Magnetization steps of spins 1 on a ring of 4 with a dangling site on each vertex

All 8 sites have spin s = 1. H = Σ J Sᵢ·Sⱼ over 8 bonds:
J = 1 on 1–2, 1–4, 1–5, 2–3, 2–6, 3–4, 3–7, 4–8
Bound the lowest energy E(S) of each total spin. With M the total Sᶻ, which M are provably the ground state's in H − hM?

Bounds on E(S) are rounded outwards (lower ones down, upper ones up), and the largest ε is rounded up. Gaps, steps and percentages come from the printed numbers.

The polarized state has E(8) = 8×1 = 8. A magnon Σ uᵢS⁻ᵢ lowers this by ε if εuᵢ = Σⱼ J sⱼ(uᵢ − uⱼ). Here Σⱼ J sⱼ is 3 on {1,2,3,4} and 1 on {5,6,7,8}, which leads to ε(ε − 2)(ε² − 4ε + 2)²(ε² − 6ε + 4) = 0. The largest ε is the top root of ε² − 6ε + 4, just under 5.2361. With each spin split into 2s spins 1/2, magnons are bosons whose hard cores and SᶻSᶻ repulsion (J > 0) only raise the energy, so E(8 − k) ≥ 8 − 5.2361k, and ε is the saturation field.

For S = 6, split H − 4M into solvable pieces, whose minima add up to a lower bound. S(A) sums the spins on the sites A, and a ⊗ b → c gives the sizes of two spins and of their sum. M′ is a piece's own M:
  S₁·S₅ − 2M′ is least at 1 ⊗ 1 → 1: −1 − 2×1 = −3; likewise S₂·S₆, S₃·S₇ and S₄·S₈
  S(1,3)·S(2,4) − 2M′ is least at 2 ⊗ 2 → 1: −5 − 2×1 = −7
The pieces' fields total 2×2 = 4 on 1, 2, 3, 4; 2 on 5, 6, 7, 8. The field missing on single spins costs at most 4×2×1 = 8. The sum is −4×3 − 7 − 8 = −27, so at M = S, E(S) ≥ −27 + 4S.

A moment bound minimizes ⟨H⟩ requiring only ⟨O†O⟩ ≥ 0 for spin polynomials O of a given degree (at degree 3, scalars and vectors on connected sites), and that S² acts as S(S+1) in the moments used. From degree 2 it also uses two facts about a sector's lowest state: ⟨[H, Sᵢ·Sⱼ×Sₖ]⟩ = 0, and ⟨[O, [H, O]]⟩ ≥ 0 for O = Σ c Sᵢ·Sⱼ. At S = 6 the sizes are 7 (<0.1 s), 78 (0.1 s) and 168 (0.2 s) moments. Certified bounds on E(S), with the pieces retuned for each S:
S | multiplets | magnons ≥ | pieces ≥ | degree 1 ≥ | degree 2 ≥ | degree 3 ≥ | trial ≤
7 | 7 | 2.763 | 2.000 | −5.313 | 2.703 | 2.763 | 2.764
6 | 28 | −2.473 | −3.000 | −8.665 | −1.634 | −1.533 | −1.523
5 | 76 | −7.709 | −7.000 | −11.207 | −5.032 | −4.900 | −4.875
4 | 154 | −12.945 | −10.000 | −13.054 | −7.520 | −7.362 | −7.309
3 | 238 | −18.181 | −10.500 | −14.347 | −9.086 | −8.933 | −8.852
2 | 280 | −23.417 | −11.000 | −15.214 | −10.014 | −9.904 | −9.842
1 | 232 | −28.653 | −11.500 | −15.747 | −10.516 | −10.448 | −10.406
0 | 91 | −33.889 | −12.000 | −16.001 | −10.728 | −10.687 | −10.679

Relative to the spectrum's width, about 8 + 10.679 = 18.679, the worst gaps to the trial energies are 124% for magnons (at S = 0), 14% for pieces (at S = 4), 43% for degree 1 (at S = 7), 1.3% for degree 2 (at S = 3) and 0.43% for degree 3 (at S = 3).

M = S is lowest wherever its trial energy − hS is below the lower bound − hS′ of every other spin S′. That proves these steps below saturation:
  M = 0 between h = 0 and −10.448 + 10.679 = 0.231
  M = 1 between h = −10.406 + 10.687 = 0.281 and −9.904 + 10.406 = 0.502
  M = 2 between h = −9.842 + 10.448 = 0.606 and −8.933 + 9.842 = 0.909
  M = 3 between h = −8.852 + 9.904 = 1.052 and −7.362 + 8.852 = 1.49
  M = 4 between h = −7.309 + 8.933 = 1.624 and −4.9 + 7.309 = 2.409
  M = 5 between h = −4.875 + 7.362 = 2.487 and −1.533 + 4.875 = 3.342
  M = 6 between h = −1.523 + 4.9 = 3.377 and 2.763 + 1.523 = 4.286
  M = 7 between h = 2.764 + 1.533 = 4.297 and 8 − 2.764 = 5.236
The widest of these, at 7/8 of the full M, spans 18% of the saturation field. The graph is bipartite, so Lieb–Mattis gives S = 0 at h = 0 without any numerics.